Bounds on the magnetization curve of the spin-1/2 Heisenberg antiferromagnet on the hyperhoneycomb lattice, J = (1, 1/4)

Spins 1/2 sit on the infinite hyperhoneycomb lattice (the three-coordinated net (10,3)-b). Its 3D cell has four sites (A1 to A4), and A2(0,1,0) is A2 shifted by (0,1,0) cells. Each cell's six bonds form two symmetry classes:
class 1, J₁ = 1: A1–A4, A2–A3 (making dimers)
class 2, J₂ = 1/4: A1–A2, A1–A2(0,1,0), A3–A4(0,0,−1), A3–A4(1,0,−1) (making chains)
H = Σ J Sᵢ·Sⱼ − h Σ Sᶻᵢ counts each bond once, with ħ = 1. Bound the ground-state energy per site e at every h ≥ 0, and the field h* at which all spins become polarized.

Decimal bounds and ranges are rounded outwards (lower ends down, upper ends up). Gaps come from the rounded bounds.

Let c₁, c₂ be the mean of ⟨S·S⟩ over each class, and m that of ⟨Sᶻ⟩. Then e = (1/2)c₁ + (1/4)c₂ − hm. A piece with total spin T has Tᶻ ≤ T, so any rising line under its levels, plotted against T, is an operator inequality in Tᶻ. Averaged over the piece's symmetry copies, it holds for these means in any state. S₁, S₂, … are a piece's spins as listed, and a sum of spins shares its letter with its quantum number.

The bond A1–A4 has levels −3/4, 1/4 at T = 0, 1, so c₁ ≥ max[−3/4, 2m − 3/4].
The bond A1–A2 likewise gives c₂ ≥ max[−3/4, 2m − 3/4].
(a) On the three-arm star {A1, A2, A4, A2(0,1,0)}, K = S₂+S₃+S₄ and T = S₁+K give S₁·K = (1/2)T(T+1) − (1/2)K(K+1) − 3/8. Its lowest level for each T is −3/4, −5/4, 3/4 at T = 0, 1, 2, and Tᶻ averages to 4m. So
  c₁ + 2c₂ ≥ max[−5/4, 8m − 13/4].

Minimizing e under these, with c₁ ≤ 1/4, c₂ ≤ 1/4 and |m| ≤ 1/2, gives a broken line:
h | optimal c₁, c₂ | optimal m | e ≥
0 to 3/4 | −3/4, −1/4 | 0 | −7/16
3/4 to 3/2 | −5/12, −5/12 | 1/6 | −5/16 − (1/6)h
above 3/2 | 1/4, 1/4 | 1/2 | 3/16 − (1/2)h
As e is concave in h, and its slope is at least −1/2, only the corners need proof, each by a positive combination of the inequalities:
  h = 0: e = (3/8)c₁ + (1/8)(c₁ + 2c₂) ≥ −9/32 − 5/32 = −7/16
  h = 3/4: e = (3/8)(c₁ − 2m) + (1/8)(c₁ + 2c₂) ≥ −9/32 − 5/32 = −7/16
  h = 3/2: e = (1/2)(c₁ − 2m) + (1/4)(c₂ − 2m) ≥ −3/8 − 3/16 = −9/16

Trial states give upper bounds. In the cone state the spins have azimuth 0° at A1, 180° at A2, 0° at A3, 180° at A4 in every cell, and one polar angle θ. So e ≤ −(3/16) sin²θ + (3/16) cos²θ − (1/2)h cos θ, which is least at cos θ = (2/3)h, up to 1.
State 1 has each class-1 bond at its lowest level with T = Tᶻ = 0: c₁ = −3/4, c₂ = 0 and m = 0, so e ≤ −3/8.
State 2 has all spins up: c₁ = 1/4, c₂ = 1/4 and m = 1/2, so e ≤ 3/16 − (1/2)h.

The pieces are added one at a time below. Gaps are relative to 0.375, the size of the trial energy at h = 0. The last column is what the inequalities allow once e is at most the trial energy, before that is rounded.
h | e ≥ from bonds | with (a) | e ≤ | gap | m over its saturated value
0 | −0.563 | −0.438 | −0.375 (state 1) | 17% | ≤ 0.17
0.25 | −0.563 | −0.438 | −0.375 (state 1) | 17% | ≤ 0.25
0.5 | −0.563 | −0.438 | −0.375 (state 1) | 17% | ≤ 0.38
0.75 | −0.563 | −0.438 | −0.375 (state 1) | 17% | ≤ 0.50
1 | −0.563 | −0.480 | −0.375 (state 1) | 28% | ≤ 0.75
1.25 | −0.563 | −0.521 | −0.447 (cone) | 20% | 0.04 to 0.92

Above h = 3/2 the lower bound equals the polarized state's energy, so h* ≤ 3/2 = 1.5. The cone is lower than that state up to h = 3/2. So h* = 3/2 exactly.